Li₈²³⁺ as a square antiprism: a lower bound from the local energy, built term by term

An electron moves around these fixed nuclei, with positions (x, y, z) in bohr:
  1: charge 3 at (0.424, 0, 0.252)
  2: charge 3 at (0, 0.424, 0.252)
  3: charge 3 at (−0.424, 0, 0.252)
  4: charge 3 at (0, −0.424, 0.252)
  5: charge 3 at (0.3, 0.3, −0.252)
  6: charge 3 at (−0.3, 0.3, −0.252)
  7: charge 3 at (−0.3, −0.3, −0.252)
  8: charge 3 at (0.3, −0.3, −0.252)
E is the ground-state energy. In atomic units, without the constant repulsion between the nuclei, H = −∇²/2 + V, where V is the sum over the nuclei of −(charge)/(distance from the nucleus). Write Δ for ∇².
A variational calculation with many Gaussians gives E ≈ −40.84 (computed). The task is to prove a lower bound without a basis set.

Terms that are alike share a coefficient, and are written as sums:
  Σ is over all the nuclei
  Σ_K is over the pairs (1, 2), (1, 4), (2, 3), (3, 4), (5, 6), (5, 8), (6, 7) and (7, 8), 0.60 apart
  Σ_L is over the pairs (1, 5), (1, 8), (2, 5), (2, 6), (3, 6), (3, 7), (4, 7) and (4, 8), 0.60 apart
  Σ_M is over the pairs (1, 3), (2, 4), (5, 7) and (6, 8), 0.85 apart
  Σ_T is over the triples (1, 2, 5), (1, 4, 8), (2, 3, 6), (3, 4, 7), (5, 6, 2), (5, 8, 1), (6, 7, 3) and (7, 8, 4)
Inside a sum, a, b and d are the electron's distances from the first, second and third nucleus. So |∇a| = 1 and Δa = 2/a, and c = ∇a·∇b is the cosine of the angle between the directions to the two nuclei. Also r² = x² + y² + z².

The local energy of φ = exp(−S) is
  W = Hφ/φ = V + ΔS/2 − |∇S|²/2.
For any state ψ, integration by parts gives ⟨ψ|H − W|ψ⟩ = ∫|∇ψ − ψ∇φ/φ|²/2 ≥ 0, so E ≥ inf W (Barta's inequality). Here S must be finite inside the region. It may have cusps, but no kink across a surface, which would add a delta function to W. W is concave in the coefficients of S, so optimizing them is a convex problem with one constraint for each configuration, and only a few constraints are active. Adding a multiple of f to S changes W at the rate Δf/2 − ∇S·∇f. It can raise the best bound by at most its coefficient times the sum of these rates, weighted by the active constraints' Lagrange multipliers. Limits are for ε → 0⁺. Where W diverges, the constraint is that its leading coefficient is not negative, and the rates are those of that coefficient. The rates use the printed coefficients. Multipliers and optimized values are only computed. The multipliers add up to 1, apart from those where W diverges, and negligible ones are left out. “Proved” means that W ≥ the bound was verified for all configurations by interval arithmetic on boxes, with 1/r as a coordinate far away, and with each pole bounded through its coefficient. Proved bounds are rounded down, and the gaps and their percentages come from the bounds and E as printed.

Start with S = α Σ(a), a product of orbitals on all the nuclei. W's poles at the nuclei must not be negative, so α ≥ 3. But far away all the ∇a are parallel, so |∇S|² tends to at least 576, and the best bound is only −288. S needs each cusp only near its own nucleus.

Each new term comes from a scan of simple ones, with additive constants sized from the variational calculation. Every candidate in turn is added, with all the coefficients roughly optimized, and one is picked by how close its bound comes to the computed E, with a penalty for a long formula. The other candidates shown are sampled afterwards, favouring those that gain, but leaving out any that beat it or nearly tie. Pairs of the candidates shown are tried too, though some may be skipped. A pair is kept only if it looks clearly better than those tried that include the term picked and have no tiny coefficient. The search also tries dropping a term that it added earlier, or changing any additive constant in it. These tries are reported only when they are adopted.

Round 1. About 100 candidates are tried for a term βf, including these:
  f = Σ(ln(0.5 + a²)), Δf = Σ(6/(0.5 + a²) − 4a²/(0.5 + a²)²).
  f = Σ(√(0.5 + a²)), Δf = Σ(3/√(0.5 + a²) − a²/((0.5 + a²)√(0.5 + a²))).
  f = ln(Σ(exp(−4a))), for which, with m for the sum, ∇m = Σ((−4 exp(−4a))∇a), Δm = Σ((16 − 8/a) exp(−4a)) and Δf = Δm/m − |∇m|²/m².
  f = 1/Σ(a), for which, with m for the sum, ∇m = Σ((1)∇a), Δm = Σ(2/a) and Δf = 2|∇m|²/m³ − Δm/m².
  f = x²y²/(0.5 + r²)², Δf = 2x²/(0.5 + r²)² + 2y²/(0.5 + r²)² − 44x²y²/(0.5 + r²)³ + 24r²x²y²/(0.5 + r²)⁴.
With all the coefficients optimized again:
  f | best β | bound
  Σ(ln(0.5 + a²)) | no gain (meaning under about 1% of what is left to gain)
  Σ(√(0.5 + a²)) | −4.3 | −44.6
  ln(Σ(exp(−4a))) | −1.0 | −42.0
  1/Σ(a) | −23 | −180.9
  x²y²/(0.5 + r²)² | no gain
Keep ln(Σ(exp(−4a))), so that S = α Σ(a) + β ln(Σ(exp(−4a))).
With β = −1 and α = 0.4, E ≥ −42.06 is proved, which leaves a gap of 1.2 to the computed E.
At the optimum, the active constraints are:
  (1) (0, 0, 0), 0.49 from nuclei 1, 2, 3, 4, 5, 6, 7 and 8: multiplier 0.6
  (2) (0, 0.53, 0.305), 0.12 from nucleus 2: multiplier 0.4

Round 2. About 90 candidates are tried for a term γf, including these:
  f = Σ_K(ln(0.1 + (a − b)²)), Δf = Σ_K(4(a − b)/(a(0.1 + (a − b)²)) − 4(a − b)/(b(0.1 + (a − b)²)) + 4(1 − c)/(0.1 + (a − b)²) + 8(a − b)²(c − 1)/(0.1 + (a − b)²)²).
  f = Σ_M(ln(0.1 + (a − b)²)), Δf = Σ_M(4(a − b)/(a(0.1 + (a − b)²)) − 4(a − b)/(b(0.1 + (a − b)²)) + 4(1 − c)/(0.1 + (a − b)²) + 8(a − b)²(c − 1)/(0.1 + (a − b)²)²).
  f = Σ_K(1/(a + b)), Δf = Σ_K(−2/(a(a + b)²) − 2/(b(a + b)²) + 4(1 + c)/(a + b)³).
  f = Σ_M((a − b)⁴), Δf = Σ_M(8(a − b)³/a − 8(a − b)³/b + 24(1 − c)(a − b)²).
  f = Σ_T(ln(a + b + d)).
With all the coefficients optimized again:
  f | rates at (1), (2) | weighted sum | best γ | bound
  Σ_K(ln(0.1 + (a − b)²)) | 120, −41 | 56 | 0.0067 | −41.76
  Σ_M(ln(0.1 + (a − b)²)) | 120, −13 | 67 | 0.0066 | −41.78
  Σ_K(1/(a + b)) | −12, 38 | 8 | 0.056 | −41.68
  Σ_M((a − b)⁴) | 0, −15 | −6 | −0.091 | −41.62
  Σ_T(ln(a + b + d)) | 24.5, −39.2 | −0.98 | −0.15 | −41.95
Keep Σ_M((a − b)⁴), so that S = α Σ(a) + β ln(Σ(exp(−4a))) + γ Σ_M((a − b)⁴).
With γ = −0.09, β = −0.93 and α = 0.427, E ≥ −41.63 is proved, which leaves a gap of 0.79.
At the optimum, the active constraints are:
  (1) (0.24, 0.24, 0.08), 0.34 from nucleus 5: multiplier 0.61
  (2) (0, 0.494, 0.355), 0.12 from nucleus 2: multiplier 0.25
  (3) (0.09, 0.09, 0.01), 0.40 from nucleus 5: multiplier 0.14

Round 3. About 90 candidates are tried for a term δf, including these:
  f = ln(Σ(1/(2 + a)⁴)), for which, with m for the sum, ∇m = Σ((−4/(2 + a)⁵)∇a), Δm = Σ(20/(2 + a)⁶ − 8/(a(2 + a)⁵)) and Δf = Δm/m − |∇m|²/m².
  f = ln(Σ(1/(0.2 + a)⁴)), for which, with m for the sum, ∇m = Σ((−4/(0.2 + a)⁵)∇a), Δm = Σ(20/(0.2 + a)⁶ − 8/(a(0.2 + a)⁵)) and Δf = Δm/m − |∇m|²/m².
  f = Σ_L(ab/(0.1 + a + b)), Δf = Σ_L(2a/(b(0.1 + a + b)) + 2b/(a(0.1 + a + b)) + 2c/(0.1 + a + b) − 2a(2 + c)/(0.1 + a + b)² − 2b(2 + c)/(0.1 + a + b)² + 4ab(1 + c)/(0.1 + a + b)³).
One more from the sample is left out, because its weighted sum of rates is unreliable.
With all the coefficients optimized again:
  f | rates at (1), (2), (3) | weighted sum | best δ | bound
  ln(Σ(1/(2 + a)⁴)) | −0.861, 3.03, −1.68 | −0.0029 | no gain
  ln(Σ(1/(0.2 + a)⁴)) | 12, 0.65, 8.8 | 8.7 | 0.031 | −41.41
  Σ_L(ab/(0.1 + a + b)) | 1.3, −9.4, 5.0 | −0.86 | −0.11 | −41.53
Keep ln(Σ(1/(0.2 + a)⁴)), so that S = α Σ(a) + β ln(Σ(exp(−4a))) + γ Σ_M((a − b)⁴) + δ ln(Σ(1/(0.2 + a)⁴)).
With δ = 0.03, γ = −0.13, β = −1.03 and α = 0.424, E ≥ −41.42 is proved, which leaves a gap of 0.58.
At the optimum, the active constraints are:
  (1) (0.13, 0.13, 0.02), 0.36 from nucleus 5: multiplier 0.57
  (2) (0.45, 0, 0.41), 0.16 from nucleus 1: multiplier 0.39
  (3) (0.34, 0.34, 0.19), 0.36 from nuclei 1 and 2: multiplier 0.04
  (4) (ε, 0.424, 0.252), on nucleus 2: εW → α − 2.77β − 2.44γ − 19.6δ − 3 (to three digits), multiplier 0.58

Round 4. About 80 candidates are tried for a term ηf, including these:
  f = Σ_M(1/(a² + b²)), Δf = Σ_M(−12/(a² + b²)² + 8a²/(a² + b²)³ + 8b²/(a² + b²)³ + 16abc/(a² + b²)³).
  f = Σ_M(ln(0.05 + ab)), Δf = Σ_M(2a/(b(0.05 + ab)) + 2b/(a(0.05 + ab)) + 2c/(0.05 + ab) − a²/(0.05 + ab)² − b²/(0.05 + ab)² − 2abc/(0.05 + ab)²).
  f = 1/Σ(1/(0.2 + a)), for which, with m for the sum, ∇m = Σ((−1/(0.2 + a)²)∇a), Δm = Σ(2/(0.2 + a)³ − 2/(a(0.2 + a)²)) and Δf = 2|∇m|²/m³ − Δm/m².
  f = Σ(1/(0.1 + a²)), Δf = Σ(8a²/(0.1 + a²)³ − 6/(0.1 + a²)²).
  f = Σ_L((a − b)⁴), Δf = Σ_L(8(a − b)³/a − 8(a − b)³/b + 24(1 − c)(a − b)²).
With all the coefficients optimized again:
  f | rates at (1), (2), (3), (4) | weighted sum | best η | bound
  Σ_M(1/(a² + b²)) | −34, 35, 30, 0 | −4.5 | no gain
  Σ_M(ln(0.05 + ab)) | 15, −37, −18, 17 | 3.3 | 0.011 | −41.39
  1/Σ(1/(0.2 + a)) | 0.0801, −0.306, −0.178, 0.154 | 0.0085 | no gain
  Σ(1/(0.1 + a²)) | −27, 74, 86, 0 | 17 | 0.0081 | −41.31
  Σ_L((a − b)⁴) | 0.48, −7.1, −0.17, −1.7 | −3.5 | −0.23 | −41.19
Keep Σ_L((a − b)⁴), so that S = α Σ(a) + β ln(Σ(exp(−4a))) + γ Σ_M((a − b)⁴) + δ ln(Σ(1/(0.2 + a)⁴)) + η Σ_L((a − b)⁴).
With η = −0.22, δ = 0.052, γ = −0.15, β = −1.023 and α = 0.446, E ≥ −41.2 is proved, which leaves a gap of 0.36.
At the optimum, the active constraints are:
  (1) (0.33, 0.33, 0.13), 0.36 from nuclei 1 and 2: multiplier 0.66
  (2) (0.21, 0.21, 0.09), 0.34 from nuclei 1 and 2: multiplier 0.21
  (3) (0, 0.34, 0.13), 0.15 from nucleus 2: multiplier 0.13
  (4) (0.424 + ε, 0, 0.252), on nucleus 1: εW → α − 2.77β − 2.44γ − 19.6δ − 1.72η − 3 (to three digits), multiplier 0.47

Round 5. About 80 candidates are tried for a term ζf, including these:
  f = Σ(1/(0.1 + a²)).
  f = Σ_M(1/(a² + b²)).
  f = ln(Σ(exp(−6a))), for which, with m for the sum, ∇m = Σ((−6 exp(−6a))∇a), Δm = Σ((36 − 12/a) exp(−6a)) and Δf = Δm/m − |∇m|²/m².
  f = Σ_K(1/(0.05 + ab)), Δf = Σ_K(−2a/(b(0.05 + ab)²) − 2b/(a(0.05 + ab)²) − 2c/(0.05 + ab)² + 2a²/(0.05 + ab)³ + 2b²/(0.05 + ab)³ + 4abc/(0.05 + ab)³).
With all the coefficients optimized again:
  f | rates at (1), (2), (3), (4) | weighted sum | best ζ | bound
  Σ(1/(0.1 + a²)) | 68, −24, −150, 0 | 20 | 0.0073 | −41.05
  Σ_M(1/(a² + b²)) | 28, −1.8, −3.7, 0 | 18 | 0.0077 | −41.11
  ln(Σ(exp(−6a))) | 9.3, 2.8, −19, −5.3 | 1.8 | 0.10 | −41.03
  Σ_K(1/(0.05 + ab)) | 120, −2.0, −180, −480 | −170 | −0.0014 | −41.12
Keep ln(Σ(exp(−6a))), so that S = α Σ(a) + β ln(Σ(exp(−4a))) + γ Σ_M((a − b)⁴) + δ ln(Σ(1/(0.2 + a)⁴)) + η Σ_L((a − b)⁴) + ζ ln(Σ(exp(−6a))).
With ζ = 0.1, η = −0.12, δ = 0.036, γ = −0.12, β = −1.202 and α = 0.416, E ≥ −41.038 is proved, which leaves a gap of 0.20.
At the optimum, the active constraints are:
  (1) (0, 0.25, 0.12), 0.22 from nucleus 2: multiplier 0.52
  (2) (0.35, 0.35, 0.17), 0.37 from nuclei 1 and 2: multiplier 0.34
  (3) (0.557, 0, 0.355), 0.17 from nucleus 1: multiplier 0.14
  (4) (0.424 + ε, 0, 0.252), on nucleus 1: εW → α − 2.77β − 2.44γ − 19.6δ − 1.72η − 5.34ζ − 3 (to three digits), multiplier 0.37

Round 6. Try other constants in the term ln(Σ(1/(0.2 + a)⁴)), written as ln(Σ(1/(k + a)⁴)):
  k = 0.03: −41.208
  k = 0.1: −41.093
  k = 0.5: −40.993
  k = 1: −41.016
Keep k = 0.5, so that S = α Σ(a) + β ln(Σ(exp(−4a))) + γ Σ_M((a − b)⁴) + δ ln(Σ(1/(0.5 + a)⁴)) + η Σ_L((a − b)⁴) + ζ ln(Σ(exp(−6a))).
With ζ = 0.13, η = −0.14, δ = 0.163, γ = −0.13, β = −1.37 and α = 0.4165, E ≥ −40.997 is proved, which leaves a gap of 0.16.
At the optimum, the active constraints are:
  (1) (0, 0.25, 0.11), 0.22 from nucleus 2: multiplier 0.53
  (2) (0.36, 0.36, 0.19), 0.37 from nuclei 1 and 2: multiplier 0.32
  (3) (0, 0.555, 0.326), 0.15 from nucleus 2: multiplier 0.08
  (4) (0.49, 0.22, 0.3), 0.23 from nucleus 1: multiplier 0.07
  (5) (0.424 + ε, 0, 0.252), on nucleus 1: εW → α − 2.77β − 2.44γ − 6.56δ − 1.72η − 5.34ζ − 3 (to three digits), multiplier 0.41

Round 7. About 80 candidates are tried for a term κf, including these:
  f = Σ_T(1/(a + b + d)).
  f = z²/√(0.5 + r²), Δf = −7z²/((0.5 + r²)√(0.5 + r²)) + 3r²z²/((0.5 + r²)²√(0.5 + r²)) + 2/√(0.5 + r²).
  f = 1/Σ(a).
  f = Σ(1/(0.1 + a²)).
  f = z²/√(0.05 + r²), Δf = −7z²/((0.05 + r²)√(0.05 + r²)) + 3r²z²/((0.05 + r²)²√(0.05 + r²)) + 2/√(0.05 + r²).
  f = Σ(1/(0.05 + a²)), Δf = Σ(8a²/(0.05 + a²)³ − 6/(0.05 + a²)²).
With all the coefficients optimized again:
  f | rates at (1), (2), (3), (4), (5) | weighted sum | best κ | bound
  Σ_T(1/(a + b + d)) | −14.9, 13.4, 24.2, 18.8, −2.09 | −1.2 | −0.0088 | −40.988
  z²/√(0.5 + r²) | 1.1, 0.42, −1.1, −0.53, 0 | 0.59 | 0.047 | −40.968
  1/Σ(a) | −0.66, 0.61, 0.95, 0.76, −0.038 | −0.041 | −0.29 | −40.988
  Σ(1/(0.1 + a²)) | −76.6, 102, 82.5, 112, 0 | 6.5 | 0.0019 | −40.987
  z²/√(0.05 + r²) | 1.9, 0.73, −1.1, −0.47, 0 | 1.1 | 0.026 | −40.971
  Σ(1/(0.05 + a²)) | −96, 180, 160, 220, 0 | 35 | 0.00035 | −40.985
Keep z²/√(0.5 + r²), so that S = α Σ(a) + β ln(Σ(exp(−4a))) + γ Σ_M((a − b)⁴) + δ ln(Σ(1/(0.5 + a)⁴)) + η Σ_L((a − b)⁴) + ζ ln(Σ(exp(−6a))) + κz²/√(0.5 + r²).
With κ = 0.05, ζ = 0.117, η = −0.16, δ = 0.166, γ = −0.125, β = −1.344 and α = 0.419, E ≥ −40.973 is proved, which leaves a gap of 0.13.

In all, S = 0.419 Σ(a) − 1.344 ln(Σ(exp(−4a))) − 0.125 Σ_M((a − b)⁴) + 0.166 ln(Σ(1/(0.5 + a)⁴)) − 0.16 Σ_L((a − b)⁴) + 0.117 ln(Σ(exp(−6a))) + 0.05z²/√(0.5 + r²)
gives E ≥ −40.973. The gap is 0.33% of the binding energy, −E.